Delsarte–Yudin and Cohn–Woo three-point bounds for 5 axes on ℝP² with the frame potential (1 − r²)⁵

N = 5 undirected axes in ℝ³ act as classical particles. Two at an angle θ have the distance r = sin θ. The energy E sums (1 − r²)⁵ over all 10 pairs, and E₀ is its minimum.

Bounds are rounded outwards (lower ones down, upper ones up). The percentages that pairs and triples leave or close come from the printed bounds.

With t = cos²θ, a pair has f(t) = t⁵. The zonal polynomials of ℝP² are P₁ = (3t − 1)/2, P₂ = (35t² − 30t + 3)/8, P₃ = (231t³ − 315t² + 105t − 5)/16, P₄ = (6435t⁴ − 12012t³ + 6930t² − 1260t + 35)/128, … By the addition theorem, each structure factor S_k = 1 + (2/5) Σ_pairs P_k(t) is a sum of squares. For h = Σ c_k P_k,
E = 12.5 c₀ − 2.5 h(1) + Σ_pairs (f − h) + 2.5 Σ_(k≥1) c_k S_k,
so E₀ ≥ 12.5 c₀ − 2.5 h(1) if h ≤ f and c₁, c₂, … ≥ 0.

Where should h touch f? The uniform moments are ⟨t^j⟩ = 1/3, 1/5, … If S₁ to S_m vanished, a particle's 4 partners would have Σ t^j = 5⟨t^j⟩ − 1 = 2/3, 0, … up to j = m. Rule m, the Gauss or Radau quadrature for these sums, puts w partners at each root t of a polynomial. As f's derivatives are nonnegative, its Hermite interpolant there is an h ≤ f. Each has c_k ≥ 0, and proves E₀ ≥ 2.5 Σ w f. The last column is the rule's own 1 + Σ w P_(m+1)(t), which no real configuration can make negative. All entries are calculated from the unrounded t and w.
m | polynomial | t (w) | f(t) | lower bound | S_(m+1)
1 | 6t − 1 | 1/6 (4) | 0.0001286 | 0.00128 | 0.49
At m = 2, the rule has a root outside (0, 1). Rule 1 has S₃ = 2.2, S₄ = −0.036, S₅ = 1.3, S₆ = 1.5, S₇ = 0.14. Imposing S_k ≥ 0 up to k = 12 gives 0.00134.

The tangent at t = 0.15 is, to 6 decimals,
h = 0.000076 + 0.002531(t − 0.15)
= −0.000304 + 0.002531t
= 0.00054 + 0.001688 P₁.
Here f − h = (t − 0.15)² f⁽²⁾(ξ)/2 ≥ 0, h(1) = 0.002228 and E₀ ≥ 0.0011.

Rule 1 needs equiangular axes with Σ_z (x·z)(z·y) = (5/3) x·y. Among the 3 triangles on a pair, positive minus negative products of cosines would number (−1/3)/√t = −0.8165, so 1.0918 would be positive, which isn't an integer. About one particle, each of its partners would see others at azimuthal cosines 0.29 (×1.092), −0.69 (×1.908), so (from the unrounded values) their structure factors on S¹ would start 0, 0, 1.6, −0.48, 3.26, 1.48, first negative at k = 4.

For three distinct particles x, y, z let u = x·y, v = x·z, p = y·z − uv and q = (1 − u²)(1 − v²). The zonal polynomials of the azimuths about x become Q₀ = 1, Q₁ = p, Q₂ = 2p² − q, Q₃ = 4p³ − 3pq, Q₄ = 8p⁴ − 8p²q + q², Q₅ = 16p⁵ − 20p³q + 5pq², … Averaged over triples, for i, j of the parity of k, M_k[i, j] = 3⟨u^i v^j Q_k⟩ + ⟨u^(i+j) (1 − u²)^k⟩ is positive semidefinite, by the same addition theorem, and the Gram determinant requires q ≥ p². A semidefinite program adds this up to total degree D, and interval arithmetic verifies its bound.
D | moments | nearest shells t (w) with w > 0.06, uncertified | lower bound | seconds
8 | 14 | 0 (0.1), 0.18 (3.4), 0.21 (0.6) | 0.002002 | 0.2
12 | 33 | 0.18 (4) | 0.002078 | 0.3
16 | 63 | 0 (0.1), 0.01 (0.1), 0.19 (3.7) | 0.002178 | 1.1
20 | 107 | 0.01 (0.1), 0.05 (0.2), 0.19 (3.6) | 0.002232 | 5.6

The best of 1000 numerical descents has, numerically, the point group D5d and the same distances around every particle. Its pairs lie at t = 0.171 (×5), 0.212 (×5), where f = 0.0001460, 0.0004252 (at the unrounded t). Its verified energy gives 0.002232 ≤ E₀ ≤ 0.002856. Pairs alone leave 53% of the upper bound. Triples close 43.7% of that at D = 8, 48.7% at D = 12, 55.3% at D = 16 and 58.8% at D = 20, leaving 22%.

At D = 8 the gain over pairs (uncertified) falls to 83% without M₁, under 1% without M₂ and under 1% without M₄. It stays above 95% without any one of q ≥ p², M₀ and M₃. At D = 20, S₁ to S₅ are 0.049, 0.45, 2.1, 0.21, 1.0 in the relaxed optimum and 0.15, 0.28, 2.3, 0.15, 0.96 in the trial. On the trial, the certificate's slack comes from M₄ (53%), M₂ (21%), penalized triangles (16%), M₉ (8%) and smaller terms (2%). No pair's slack can exceed the gap, so interval bounds on it show that a ground state has every r ≥ 0.23.